Effective mass along ∇x from the ground state's density, in a body-centred cubic lattice with space group Ia3̄d

In the infinite continuum, H = −∇² + (∇²√ρ)/√ρ has ground state √ρ, where

ρ = 1 − 0.1 C₁ + 0.2 C₂
C₁ = cos(2x + 2y) + cos(2x − 2y) + cyclic
C₂ = sin 3x sin 2y cos z − cos 3x sin y sin 2z + cyclic

For small k along ∇x the lowest band is φ|k|². Bound φ = m/m*, which is also a mean-field condensate's superfluid fraction at this density. “+ cyclic” adds the two images, under x → y → z → x, of all the terms before it in its sum.

Bounds are rounded outwards (lower ones down, upper ones up). Percentages come from the printed numbers.

For periodic u, the state √ρ exp(iκ(x + u)) has energy κ²J, where J = ⟨ρ|∇(x + u)|²⟩ is a mean over the cell. The best u is exact to order κ², so φ = min J. Subdividing the cell proves 0.39 ≤ ρ ≤ 1.61, so φ ≥ 0.39. By Cauchy–Schwarz, any conserved current also gives a lower bound. A uniform one gives φ ≥ 1/⟨1/ρ⟩ ≥ 0.92, and straight streamlines (Leggett) the mean of each line's harmonic mean, φ ≥ 0.94. At fixed x, ρ averages to 1, so no u(x) improves on φ ≤ 1.

Any u has a residual r = ∇·ρ∇(x + u), and correcting it would lower J by exactly ⟨r (−∇·ρ∇)⁻¹ r⟩. Replacing ρ there by its extremes puts the minimum between J − R/0.39 and J − R/1.61, where R = ⟨r (−∇²)⁻¹ r⟩. These 20 waves are needed, with −∇²f = tf:

wave | t | mean square
f₁ = sin 2x cos 2y + sin 2x cos 2z | 8 | 1/2
f₂ = cos 3x sin 2y cos z + sin 3x sin y sin 2z | 14 | 1/4
f₃ = cos 2x cos 3y sin z − cos 2x cos y sin 3z | 14 | 1/4
f₄ = sin x sin 3y sin 2z + cos x sin 2y cos 3z | 14 | 1/4
f₅ = cos 3y sin z + cos y sin 3z | 10 | 1/2
f₆ = sin 4x | 16 | 1/2
f₇ = cos x sin 4y cos z + sin x sin y sin 4z | 18 | 1/4
f₈ = sin 4x cos 2y cos 2z | 24 | 1/8
f₉ = sin 2x cos 4y cos 2z + sin 2x cos 2y cos 4z | 24 | 1/4
f₁₀ = cos 4x cos 3y sin z + cos 4x cos y sin 3z | 26 | 1/4
f₁₁ = cos x sin 4y cos 3z − sin x sin 3y sin 4z | 26 | 1/4
f₁₂ = cos 5y sin z − cos y sin 5z | 26 | 1/2
f₁₃ = cos 5x sin 2y cos z − sin 5x sin y sin 2z | 30 | 1/4
f₁₄ = sin x sin 5y sin 2z − cos x sin 2y cos 5z | 30 | 1/4
f₁₅ = sin 4x cos 4y + sin 4x cos 4z | 32 | 1/2
f₁₆ = cos 3x sin 4y cos 3z + sin 3x sin 3y sin 4z | 34 | 1/4
f₁₇ = sin 5x sin 3y sin 2z + cos 5x sin 2y cos 3z | 38 | 1/4
f₁₈ = sin 3x sin 5y sin 2z + cos 3x sin 2y cos 5z | 38 | 1/4
f₁₉ = cos 5x sin 4y cos z + sin 5x sin y sin 4z | 42 | 1/4
f₂₀ = cos 4x cos 5y sin z − cos 4x cos y sin 5z | 42 | 1/4

∇x·∇C₁ = −4 f₁ and ∇x·∇C₂ = 3 f₂ − 2 f₃ − f₄. So u = 0 has r = 0.4 f₁ + 0.6 f₂ − 0.4 f₃ − 0.2 f₄ and R = 0.4²×(1/2)/8 + 0.6²×(1/4)/14 + 0.4²×(1/4)/14 + 0.2²×(1/4)/14 ≈ 0.02000, giving 0.948 ≤ φ ≤ 0.988. Next vary u in f₁.

−∇·(C₁∇f₁) = 4 f₁ + 8 f₆ + 24 f₈ + 12 f₉ + 8 f₁₅
−∇·(C₂∇f₁) = f₂ + f₄ + (1/2) f₅ + (3/2) f₇ − (5/2) f₁₀ − (5/2) f₁₁ − (5/2) f₁₂ − 3 f₁₃ + 3 f₁₄ + (7/2) f₁₆ − 4 f₁₇ + 4 f₁₈ − (9/2) f₁₉ + (9/2) f₂₀

With coefficient c₁, J = 1 − 0.4 c₁ + 3.8 c₁². Near its minimum, u = 0.053 f₁ has J ≈ 0.9895 and
r = −0.0028 f₁ + 0.5894 f₂ − 0.4 f₃ − 0.2106 f₄ − 0.0053 f₅ + 0.0424 f₆ − 0.0159 f₇ + 0.1272 f₈ + 0.0636 f₉ + 0.0265 f₁₀ + 0.0265 f₁₁ + 0.0265 f₁₂ + 0.0318 f₁₃ − 0.0318 f₁₄ + 0.0424 f₁₅ − 0.0371 f₁₆ + 0.0424 f₁₇ − 0.0424 f₁₈ + 0.0477 f₁₉ − 0.0477 f₂₀.
Then R ≈ 0.0102 (its largest parts being 61% from f₂, 28% from f₃ and 7.8% from f₄), so 0.963 ≤ φ ≤ 0.984. The best u has the symmetry of ∇x·∇ρ, and all such waves up to a cutoff give:

symmetrized waves in u | J ≤ | φ ≥ | φ ≤ | width/(1 − φ) | time
7 with t ≤ 14 | 0.9800 | 0.9784 | 0.9797 | 6.3% | 1 ms
19 with t ≤ 26 | 0.97974 | 0.97871 | 0.97949 | 3.8% | 1 ms
45 with t ≤ 50 | 0.979370 | 0.979243 | 0.979339 | 0.46% | 6 ms
105 with t ≤ 86 | 0.9793166 | 0.9793094 | 0.9793149 | 0.027% | 2 ms
233 with t ≤ 146 | 0.97931361 | 0.97931329 | 0.97931354 | 0.0012% | 14 ms

So 1.02112342 ≤ m*/m ≤ 1.02112369. Second order in ρ − 1 gives 1 − 0.02000, which is provably too high, by about 3.3% of 1 − φ.

Changing the modulation gives:

ρ | second order | certified φ
1 − 0.05 C₁ + 0.1 C₂ | 0.9950 | [0.9949, 0.9950]
1 + 0.2 C₂ | 0.9900 | [0.9899, 0.9900]
1 − 0.1 C₁ | 0.9900 | [0.9892, 0.9893]